Building the Kantorovich potential of four electrons on 11 sites of a simple cubic lattice

A finite lattice model has four electrons, at most one per site. The sites are A (1,0,0), B (2,0,0), C (0,1,0), D (1,1,0), E (2,1,0), F (1,0,1), G (2,0,1), H (2,1,1), J (1,0,2), K (2,0,2), L (1,1,2). The softened Coulomb pair energy 120/√(r² + 2) is rounded to w = 69, 60, 54, 49, 45, 42, 36 at squared distances r² = 1, 2, 3, 4, 5, 6, 9. The mean occupations are ρ = A 0.5, B 0.3, C 0.5, D 0.9, E 0.4, F 0.3, G 0.2, H 0.3, J 0.2, K 0.2, L 0.2. A plan is a mixture of configurations (lists of occupied sites) with these means, and V is the least mean repulsion of any plan. No quantum state with these occupations has less.

The pair energies are
   B  C  D  E  F  G  H  J  K  L
A 69 60 69 60 69 60 54 49 45 45
B    45 60 69 60 69 60 45 49 42
C       69 49 54 42 45 42 36 45
D          69 60 54 60 45 42 49
E             54 60 69 42 45 45
F                69 60 69 60 60
G                   69 60 69 54
H                      54 60 60
J                         69 69
K                            60

Given any potential u on the sites, call a configuration's repulsion minus its sum of u its net energy. If c is the lowest of the 330 net energies, averaging gives V ≥ c + Σ u_i ρ_i. Start from the Hartree potential Σ_{j≠i} w_ij ρ_j, rounded: u = A 214, B 216, C 188, D 189, E 213, F 225, G 222, H 216, J 193, K 187, L 192. The lowest is BCHJ, with c = 291 − 216 − 188 − 216 − 193 = −522, so V ≥ −522 + 812.2 = 290.2.

If every lowest configuration has at most k electrons in a set S, but ρ(S) > k, raising u on S by δ gains δ(ρ(S) − k), until a fuller configuration ties. Each step scans many sets for an S with a large gain. It lists the configurations that are lowest, then one that ties with them soonest and its present net energy.
1. S = D has ρ = 0.9 but gets none from BCHJ. BDFL has 1 there, at 331 − 216 − 189 − 225 − 192 = −491, so δ = 31. Now u = (214, 216, 188, 220, 213, 225, 222, 216, 193, 187, 192), c = −522, V ≥ 318.1.
2. S = ACDEH has ρ = 2.6 but gets at most 2 from BCHJ, BDFL, BDGL. ADHJ has 3 there, at 331 − 214 − 220 − 216 − 193 = −512, so δ = 10. Now u = (224, 216, 198, 230, 223, 225, 222, 226, 193, 187, 192), c = −542, V ≥ 324.1.
3. S = CDK has ρ = 1.6 but gets 1 from ADHJ, BCHJ. ACEK has 2 there, at 295 − 224 − 198 − 223 − 187 = −537, so δ = 5. Now u = (224, 216, 203, 235, 223, 225, 222, 226, 193, 192, 192), c = −547, V ≥ 327.1.
4. S = ACDFL has ρ = 2.4 but gets at most 2 from ACEK, ADHJ, ADHK, BCHJ, CDGH. ADGL has 3 there, at 331 − 224 − 235 − 222 − 192 = −542, so δ = 5. Now u = (229, 216, 208, 240, 223, 230, 222, 226, 193, 192, 197), c = −557, V ≥ 329.1.
5. S = BDE has ρ = 1.6 but gets 1 from ACEK, ADGL, ADHJ, ADHK, CDGH. BCDK has 2 there, at 301 − 216 − 208 − 240 − 192 = −555, so δ = 2. Now u = (229, 218, 208, 242, 225, 230, 222, 226, 193, 192, 197), c = −559, V ≥ 330.3.
6. S = ABCDEFGJ has ρ = 3.3 but gets at most 3 from ACEK, ADGL, ADHJ, ADHK, BCDK, CDGH, DEFK. CEFG has 4 there, at 328 − 208 − 225 − 230 − 222 = −557, so δ = 2. Now u = (231, 220, 210, 244, 227, 232, 224, 226, 195, 192, 197), c = −565, V ≥ 330.9.
7. S = ABCDEFJL has ρ = 3.3 but gets at most 3 from ACEK, ADGL, ADHJ, BCDK, CDGH, CEFG, DEFK. ADEJ has 4 there, at 334 − 231 − 244 − 227 − 195 = −563, so δ = 2. Now u = (233, 222, 212, 246, 229, 234, 224, 226, 197, 192, 199), c = −571, V ≥ 331.5.
8. S = ACDF has ρ = 2.2 but gets 2 from ACEK, ADEJ, ADGL, ADHJ, BCDJ, BCDK, CEFG, DEFK, DEFL. CDFH has 3 there, at 348 − 212 − 246 − 234 − 226 = −570, so δ = 1. Now u = (234, 222, 213, 247, 229, 235, 224, 226, 197, 192, 199), c = −573, V ≥ 331.7.
9. S = BDEGH has ρ = 2.1 but gets at most 2 from ACEK, ADEJ, ADGL, ADHJ, BCDJ, BCDK, CDFH, CEFG, DEFK, DEFL. CDGH has 3 there, at 339 − 213 − 247 − 224 − 226 = −571, so δ = 2. Now u = (234, 224, 213, 249, 231, 235, 226, 228, 197, 192, 199), c = −577, V ≥ 331.9.
10. S = ABCEHL has ρ = 2.2 but gets at most 2 from ADEJ, ADGL, ADHJ, BCDJ, BCDK, CDFH, CDGH, CEFG, DEFK, DEFL. ADEL has 3 there, at 337 − 234 − 249 − 231 − 199 = −576, so δ = 1. Now u = (235, 225, 214, 249, 232, 235, 226, 229, 197, 192, 200), c = −579, V ≥ 332.1.
11. S = ABDEFGHK has ρ = 3.1 but gets at most 3 from ADEJ, ADEL, ADGL, ADHJ, BCDJ, BCDK, BCFH, CDFH, CDGH, CEFG, CEFH, DEFL. ADEK has 4 there, at 330 − 235 − 249 − 232 − 192 = −578, so δ = 1. Now u = (236, 226, 214, 250, 233, 236, 227, 230, 197, 193, 200), c = −582, V ≥ 332.2.

No set is short now, yet the lowest configurations still can't be mixed into ρ. Maximizing over all potentials at once, a linear program, gives u = (240, 228, 216, 252, 233, 237, 227, 228, 194, 190, 197), c = −585 and V ≥ 332.5. Its lowest configurations do yield a plan, which attains that bound:
probability | configuration | repulsion | sum of u
0.2 | ADEJ | 69 + 60 + 49 + 69 + 45 + 42 = 334 | 919
0.15 | ADGL | 69 + 60 + 45 + 54 + 49 + 54 = 331 | 916
0.15 | CDFH | 69 + 54 + 45 + 60 + 60 + 60 = 348 | 933
0.1 | ADEK | 69 + 60 + 45 + 69 + 42 + 45 = 330 | 915
0.1 | BCDH | 45 + 60 + 60 + 69 + 45 + 60 = 339 | 924
0.1 | BCDK | 45 + 60 + 49 + 69 + 36 + 42 = 301 | 886
0.05 | ADEL | 69 + 60 + 45 + 69 + 49 + 45 = 337 | 922
0.05 | BCDF | 45 + 60 + 60 + 69 + 54 + 60 = 348 | 933
0.05 | BCFH | 45 + 60 + 60 + 54 + 45 + 60 = 324 | 909
0.05 | CEFG | 49 + 54 + 42 + 54 + 60 + 69 = 328 | 913
Hence V = 0.2·334 + 0.15·331 + 0.15·348 + 0.1·330 + 0.1·339 + 0.1·301 + 0.05·337 + 0.05·348 + 0.05·324 + 0.05·328 = 332.5, which is 73.04 below the mean field, Σ_{i<j} w_ij ρ_i ρ_j = 405.54. Relative to that 73.04, the gap was 58% initially, 7.4% after step 3, 2.2% after step 6, 0.82% after step 9 and 0.41% after step 11.

Other starting points would have given:
trial potential | u, rounded | lowest | V ≥ | gap
zero | 0, 0, 0, 0, 0, 0, 0, 0, 0, 0, 0 | BCKL | 277 | 76%
the Fermi–Amaldi potential, 3/4 of Σ_{j≠i} w_ij ρ_j | 160, 162, 141, 141, 159, 169, 167, 162, 145, 140, 144 | BCHJ | 289.1 | 59%
the potential of ρ less the one unit of charge nearest the site (its own first) | 179, 167, 153, 182, 171, 176, 167, 168, 139, 135, 143 | ACEK | 325.3 | 9.9%